Bounds on the lowest ²Σ⁺ and ⁴Σ⁺ levels of BH₃⁵⁺ (line, R = 1.25 bohr)

Three electrons move in the continuum around fixed nuclei: H(1), B, H(2) and H(3) lie on a line in that order, with spacing R, where R = 1.25. In atomic units Ĥ = h₁ + h₂ + h₃ + 1/r₁₂ + 1/r₁₃ + 1/r₂₃, with h = −∇²/2 − 1/r_H(1) − 5/r_B − 1/r_H(2) − 1/r_H(3). Energies omit the nuclear repulsion, 1/1.25 + 2·5/1.25 + 1/2.5 + 5/2.5 + 1/3.75 ≈ 11.467. The point group is C∞v, of whose rotations about the z axis only multiples of 45° are used to sort the states. In each of the sectors ²Σ⁺ (totally symmetric) and ⁴Σ⁺, the levels are E₀ ≤ E₁ ≤ …, with each multiplet counted once. Enclose E₀.

Bounds are rounded outwards (lower ones and ρ down, upper ones up). Percentage gaps come from the printed numbers.

The simplest bound unites the centres. With the hydrogen-like g_A = −∇²/2 − 8/r_A, h = (1/8)g_H(1) + (5/8)g_B + (1/8)g_H(2) + (1/8)g_H(3), so dropping the repulsion and filling each g's shells gives at least −72 for doublets (1s² 2s) and −48 for quartets (1s 2s 2p). The states of h below −1.55 are counted by the eigenvalues above 1 of its Birman–Schwinger kernel. Expanding that in 2024 Sturmians, with a bound on the rest, shows that eigenvalue number 31 is at most 0.978, so there are only 30: 10×σ + 6×π + 3×δ + φ. Gaussian orbitals |i⟩ approximate those, and 7×σ + 3×π + δ more allow for correlation. Bounds on their residuals prove h ≥ Σ eᵢ|i⟩⟨i| − 1.55(1 − P), where P projects on all 45. These are the main ones used below, with their radius about the centre of charge, their mean inverse distance from each kind of centre (which shows where they sit) and their e:

orbital | √⟨r²⟩ | ⟨1/r_H(1)⟩ | ⟨1/r_B⟩ | ⟨1/r_H(2)⟩ | ⟨1/r_H(3)⟩ | e
1σ | 0.466 | 0.80 | 5.00 | 0.80 | 0.40 | −14.511
2σ | 1.02 | 0.70 | 1.21 | 1.34 | 0.54 | −5.541
3σ | 1.35 | 1.17 | 1.29 | 0.65 | 0.36 | −5.119
1π | 1.06 | 0.69 | 1.32 | 0.72 | 0.39 | −4.906
4σ | 1.7 | 0.49 | 0.77 | 1.02 | 0.96 | −3.624
5σ | 1.9 | 0.87 | 0.72 | 0.66 | 0.54 | −3.113
1δ | 1.8 | 0.51 | 0.67 | 0.54 | 0.36 | −2.722
1φ | 2.8 | 0.36 | 0.42 | 0.38 | 0.30 | −1.733

Without repulsion a configuration has its bare energy, the sum of its e. Bazley's projection restores part of the repulsion: by Cauchy–Schwarz, 1/r₁₂ is at least the operator that is (Q r₁₂ Q)⁻¹ on a set Q of orbital pairs and 0 elsewhere. One use of it is to split Ĥ into pairs, as half the sum of hᵢ + hⱼ + 2/rᵢⱼ. Each term is then above −18.164 (³Σ⁺) as a triplet and −23.693 (¹Σ⁺) as a singlet. That gives (3/4)(−18.164 − 23.693) ≥ −31.393 for doublets, which have on average 3/2 pairs of each kind, and (3/2)(−18.164) ≥ −27.246 for quartets, whose three pairs are all triplets. With the three projected repulsions kept together, a state with an electron outside P is only known to lie above the other two electrons' bound plus that electron's −1.55. That is a ceiling on the bounds, at −26.260 − 1.55 = −27.810 for doublets and −19.045 − 1.55 = −20.595 for quartets. With all pairs in Q, the sectors with the lowest bounds are:

sector | lowest configuration | bare | configurations | E₀ ≥
²Σ⁺ | (1σ)² 2σ | −14.511 − 14.511 − 5.541 = −34.563 | 3698 | −29.885
²Π | (1σ)² 1π | −14.511 − 14.511 − 4.906 = −33.928 | 5118 | −29.052
²Δ | (1σ)² 1δ | −14.511 − 14.511 − 2.722 = −31.744 | 3740 | −27.828
²Φ | (1σ)² 1φ | −14.511 − 14.511 − 1.733 = −30.755 | 2462 | ceiling
⁴Σ⁺ | 1σ 2σ 3σ | −14.511 − 5.541 − 5.119 = −25.171 | 1574 | −22.673
⁴Π | 1σ 2σ 1π | −14.511 − 5.541 − 4.906 = −24.958 | 2429 | −22.168
⁴Σ⁻ | 1σ (1π)² | −14.511 − 4.906 − 4.906 = −24.323 | 1132 | −21.387
⁴Δ | 1σ 2σ 1δ | −14.511 − 5.541 − 2.722 = −22.774 | 1737 | −20.676
⁴Φ | 1σ 1π 1δ | −14.511 − 4.906 − 2.722 = −22.139 | 1141 | ceiling

The next bare energies in ²Σ⁺ are (1σ)² 3σ at −34.141, (1σ)² 4σ at −32.646 and (1σ)² 5σ at −32.135. The next bare energies in ⁴Σ⁺ are 1σ 2σ 4σ at −23.676, 1σ 3σ 4σ at −23.254 and 1σ 2σ 5σ at −23.165. With Q limited to pairs of the lowest orbitals (39 s in all), the ceiling and the first two levels' bounds are:

orbitals | ²Σ⁺ ceiling | E₀ ≥ | E₁ ≥ | ⁴Σ⁺ ceiling | E₀ ≥ | E₁ ≥
2 | −28.277 | −31.847 | −30.437 | −21.181 | −24.269 | −23.256
3 | −28.218 | −30.397 | −30.293 | −20.968 | −22.864 | −22.771
5 | −28.213 | −30.391 | −30.288 | −20.696 | −22.864 | −22.771
7 | −28.200 | −30.353 | −30.008 | −20.662 | −22.829 | −21.749
12 | −28.186 | −30.336 | −29.957 | −20.658 | −22.796 | −21.583
18 | −28.174 | −30.311 | −29.941 | −20.647 | −22.783 | −21.541
30 | −28.166 | −30.298 | −29.923 | −20.642 | −22.771 | −21.534
36 | −28.097 | −30.207 | −29.824 | −20.622 | −22.729 | −21.493
45 | −27.810 | −29.885 | −29.484 | −20.595 | −22.673 | −21.450

For a normalized ψ of K symmetrized correlated Gaussians, λ = ⟨Ĥ⟩ is an upper bound and r = (Ĥ − λ)ψ is the residual. If λ < ρ ≤ E₁, then (Ĥ − E₀)(Ĥ − ρ) ≥ 0, which gives Temple's E₀ ≥ λ − ‖r‖²/(ρ − λ). Even with half its kinetic energy, h is certified to stay above −30. So with T the electrons' kinetic energy and any s > 0, Ĥ + c ≥ (T + s)/2 for c = 90 + s/2. Dividing the product by Ĥ + c discounts the residual's short wavelengths, and gives the weighted bound E₀ ≥ λ − μ(ρ + c)/(ρ − λ) for a certified μ ≥ 2⟨r|(T + s)⁻¹|r⟩. Both norms are rounded up far enough to cover the rounding of λ.

²Σ⁺ has ρ = −29.484, s = 20 and c = 100:

K | λ | ‖r‖² | μ | Temple's bound | weighted bound | seconds
4 | −29.360 | 190 | 0.314 | no bound | no bound | 0.2
8 | −29.510 | 109 | 0.140 | −4221.9 | −409.212 | 0.5
16 | −29.585 | 101 | 0.0792 | −1029.6 | −84.881 | 1.1
32 | −29.624 | 63.0 | 0.0296 | −479.7 | −44.534 | 3.7
64 | −29.638 | 33.9 | 0.00829 | −249.8 | −33.434 | 12
128 | −29.641 | 17.6 | 0.00172 | −141.8 | −30.414 | 45
256 | −29.642 | 9.88 | 0.000350 | −92.2 | −29.799 | 170

In the last row ρ − λ = 0.158, so the weighted bound subtracts 0.000350·70.516/0.158 ≤ 0.157.

⁴Σ⁺ has ρ = −21.45, s = 20 and c = 100:

K | λ | ‖r‖² | μ | Temple's bound | weighted bound | seconds
4 | −22.298 | 138 | 0.311 | −185.1 | −51.106 | 0.3
8 | −22.455 | 91.8 | 0.181 | −113.8 | −36.602 | 0.6
16 | −22.577 | 74.4 | 0.0899 | −88.6 | −28.843 | 1.6
32 | −22.622 | 49.8 | 0.0340 | −65.2 | −24.901 | 4.0
64 | −22.638 | 23.0 | 0.00911 | −42.0 | −23.241 | 14
128 | −22.642 | 13.2 | 0.00259 | −33.8 | −22.813 | 45
256 | −22.6438 | 7.74 | 0.000520 | −29.13 | −22.6781 | 180

In the last row ρ − λ = 1.1938, so the weighted bound subtracts 0.000520·78.55/1.1938 ≤ 0.0343.

Here are the lower bounds together. In brackets is each one's gap to the best upper bound, relative to the ionization energy (the ion's ground energy, from a separate trial function, less this level's upper bound: −26.033 + 29.642 = 3.609 for ²Σ⁺) and the mean electron repulsion (2.325 for ⁴Σ⁺).

method | ²Σ⁺ | ⁴Σ⁺
united centres | −72 (1174%) | −48 (1091%)
bare | −34.563 (136%) | −25.171 (109%)
pairs | −31.393 (49%) | −27.246 (198%)
Bazley, 45 orbitals | −29.885 (6.7%) | −22.673 (1.3%)
Temple | −92.2 (1733%) | −29.13 (279%)
weighted | −29.799 (4.4%) | −22.6781 (1.5%)
E₀ ∈ | [−29.799, −29.642] | [−22.673, −22.6438]

⁴Σ⁺ − ²Σ⁺ is in [6.969, 7.1552], and the first row whose bound on ⁴Σ⁺ proves that order is "bare". Adding at least 11.466 for the centres puts ²Σ⁺ above −18.333, at least 4.139 above separated ground-state B³⁺ + H + H⁺ + H⁺ (at most −(5 − 5/16)² − 1/2 ≤ −22.472, by a screened 1s² trial function). Adding at least 11.466 for the centres puts ⁴Σ⁺ above −11.207, at least 2.293 above separated ground-state B⁴⁺ + H + H + H⁺ (−25/2 − 1/2 − 1/2 = −13.5). The lowest doublet is ²Σ⁺, as the same methods give ²Π ≥ −29.052, ²Δ ≥ −27.828 and at least −27.810 in every other sector. The lowest quartet is ⁴Σ⁺, as the same methods give ⁴Π ≥ −22.168, ⁴Σ⁻ ≥ −21.387, ⁴Δ ≥ −20.676 and at least −20.595 in every other sector. The last trial functions have these means, which are not bounds (Σ runs over the electrons or their pairs, and equivalent centres are averaged):

state | kinetic energy | r₁₂ | Σ1/rᵢⱼ | Σ1/r_H(1) | Σ1/r_B | Σ1/r_H(2) | Σ1/r_H(3)
²Σ⁺ | 23.818 | 1.13 | 4.459 | 2.078 | 10.242 | 3.099 | 1.532
⁴Σ⁺ | 17.238 | 1.60 | 2.325 | 2.687 | 7.065 | 2.810 | 1.386